Delsarte–Yudin and Cohn–Woo three-point bounds for 55 particles on the sphere S¹⁰ with the image-screened repulsion 1/r − 1/√(r² + 1.44)

N = 55 classical particles lie on the unit sphere in ℝ¹¹, and r is the chord between two. The energy E sums 1/r − 1/√(r² + 1.44) over all 1485 pairs, and E₀ is its minimum.

Bounds are rounded outwards (lower ones down, upper ones up). The percentages that pairs and triples leave or close come from the printed bounds.

Write 1/r − 1/√(r² + 1.44) as f(t), with t = x·y = 1 − r²/2. The zonal polynomials of S¹⁰ are P₁ = t, P₂ = (11t² − 1)/10, P₃ = (13t³ − 3t)/10, P₄ = (65t⁴ − 26t² + 1)/40, … By the addition theorem, each structure factor S_k = 1 + (2/55) Σ_pairs P_k(t) is a sum of squares. For h = Σ c_k P_k,
E = 1512.5 c₀ − 27.5 h(1) + Σ_pairs (f − h) + 27.5 Σ_(k≥1) c_k S_k,
so E₀ ≥ 1512.5 c₀ − 27.5 h(1) if h ≤ f and c₁, c₂, … ≥ 0.

Where should h touch f? The uniform moments are ⟨t^j⟩ = 0, 1/11, 0, 3/143, … If S₁ to S_m vanished, a particle's 54 partners would have Σ t^j = 55⟨t^j⟩ − 1 = −1, 4, −1, 2/13, … up to j = m. Rule m, the Gauss or Radau quadrature for these sums, puts w partners at each root t of a polynomial. As f's derivatives are nonnegative, its Hermite interpolant there is an h ≤ f. Each has c_k ≥ 0, and proves E₀ ≥ 27.5 Σ w f. The last column is the rule's own 1 + Σ w P_(m+1)(t), which no real configuration can make negative. All entries are calculated from the unrounded t and w.
m | polynomial | t (w) | f(t) | lower bound | S_(m+1)
1 | 54t + 1 | −0.019 (54) | 0.1644 | 244.0 | −4.4
2 | (t + 1)(53t − 3) | −1 (3.84), 0.057 (50.16) | 0.07125, 0.1798 | 255.47 | −3.7
3 | 43t² + 10t − 3 | −0.405 (17.85), 0.172 (36.15) | 0.1115, 0.2088 | 262.340 | 0.58
At m = 4 the rule needs w = −0.91 at t = −1. Rule 3 has S₅ = 1.7, S₆ = 1.2, S₇ = 0.63, S₈ = 0.95, S₉ = 1.1, and nothing negative up to k = 16, so by duality those degrees add nothing.

For an explicit h of degree 3, round the nodes to −0.4, −0.4, 0.2, 0.2 (doubled where h is tangent). Calculated unrounded and shown to 6 decimals, f's divided differences are
order 0: 0.111971, 0.111971, 0.21703, 0.21703
order 1: 0.098895, 0.175098, 0.305442
order 2: 0.127004, 0.21724
order 3: 0.150392
h = 0.111971 + 0.098895(t + 0.4) + 0.127004(t + 0.4)² + 0.150392(t + 0.4)²(t − 0.2)
= 0.167038 + 0.200499t + 0.21724t² + 0.150392t³
= 0.186787 + 0.235205 P₁ + 0.197491 P₂ + 0.115686 P₃.
Here f − h = (t + 0.4)²(t − 0.2)² f⁽⁴⁾(ξ)/24 ≥ 0, h(1) = 0.73517 and E₀ ≥ 262.29.

Could real particles follow rule 3? Call its shells A, B. The polynomials ℓ_a = Σ ℓ_ak P_k that are 1 on shell a and 0 on the others are 0.2985 − 1.7325 P₁, 0.7015 + 1.7325 P₁. Sums of their products would be uniform averages, so a pair in shell c, at t, would carry 55 Σ ℓ_ak ℓ_bk P_k(t)/n_k − ℓ_a(1)δ_bc − ℓ_b(1)δ_ac triangles with the other sides a and b, where n_k = 1, 11 counts harmonics. The table uses the unrounded t and ℓ.
ab on c | Gram determinant | count
AA on A | 0.375 | 1.694
AB on A | 0.699 | 15.16
BB on A | 0.753 | 20.986
AA on B | 0.699 | 7.488
AB on B | 0.753 | 10.366
BB on B | 0.921 | 24.78
The counts aren't all integers. About one particle, each of its B partners would see others at azimuthal cosines −0.448 (×10.366), 0.147 (×24.78), so (from the unrounded values) their structure factors on S⁹ would start 0, 0, 0.2, 0.89, 1.64, 1.01.

For three distinct particles x, y, z let u = x·y, v = x·z, p = y·z − uv and q = (1 − u²)(1 − v²). The zonal polynomials of the azimuths about x become Q₀ = 1, Q₁ = p, Q₂ = (10p² − q)/9, Q₃ = (4p³ − pq)/3, Q₄ = (56p⁴ − 24p²q + q²)/33, Q₅ = (224p⁵ − 140p³q + 15pq²)/99, … Averaged over triples, M_k[i, j] = 53⟨u^i v^j Q_k⟩ + ⟨u^(i+j) (1 − u²)^k⟩ is positive semidefinite, by the same addition theorem, and the Gram determinant requires q ≥ p². A semidefinite program adds this up to total degree D, and interval arithmetic verifies its bound.
D | moments | nearest shells t (w) with w > 0.06, uncertified | lower bound | seconds
6 | 22 | −0.4 (17.9), 0.17 (36.1) | no gain | 0.4
8 | 40 | −0.4 (17.9), 0.17 (36.1) | no gain | 0.7
10 | 66 | −0.4 (17.9), 0.17 (36.1) | no gain | 1.1
12 | 101 | −0.4 (17.9), 0.17 (36.1) | no gain | 2.6

The best of 1000 numerical descents has, numerically, 7 kinds of site, with t from −0.602 to 0.319. Its verified energy gives 262.340 ≤ E₀ ≤ 262.740. Random positions average 284.20, so the correlation energy (the amount that the upper bound saves) is 21.46. Pairs alone leave 1.9% of the correlation energy. Triples close 0% of that at D = 6, 0% at D = 8, 0% at D = 10 and 0% at D = 12, leaving 1.9%.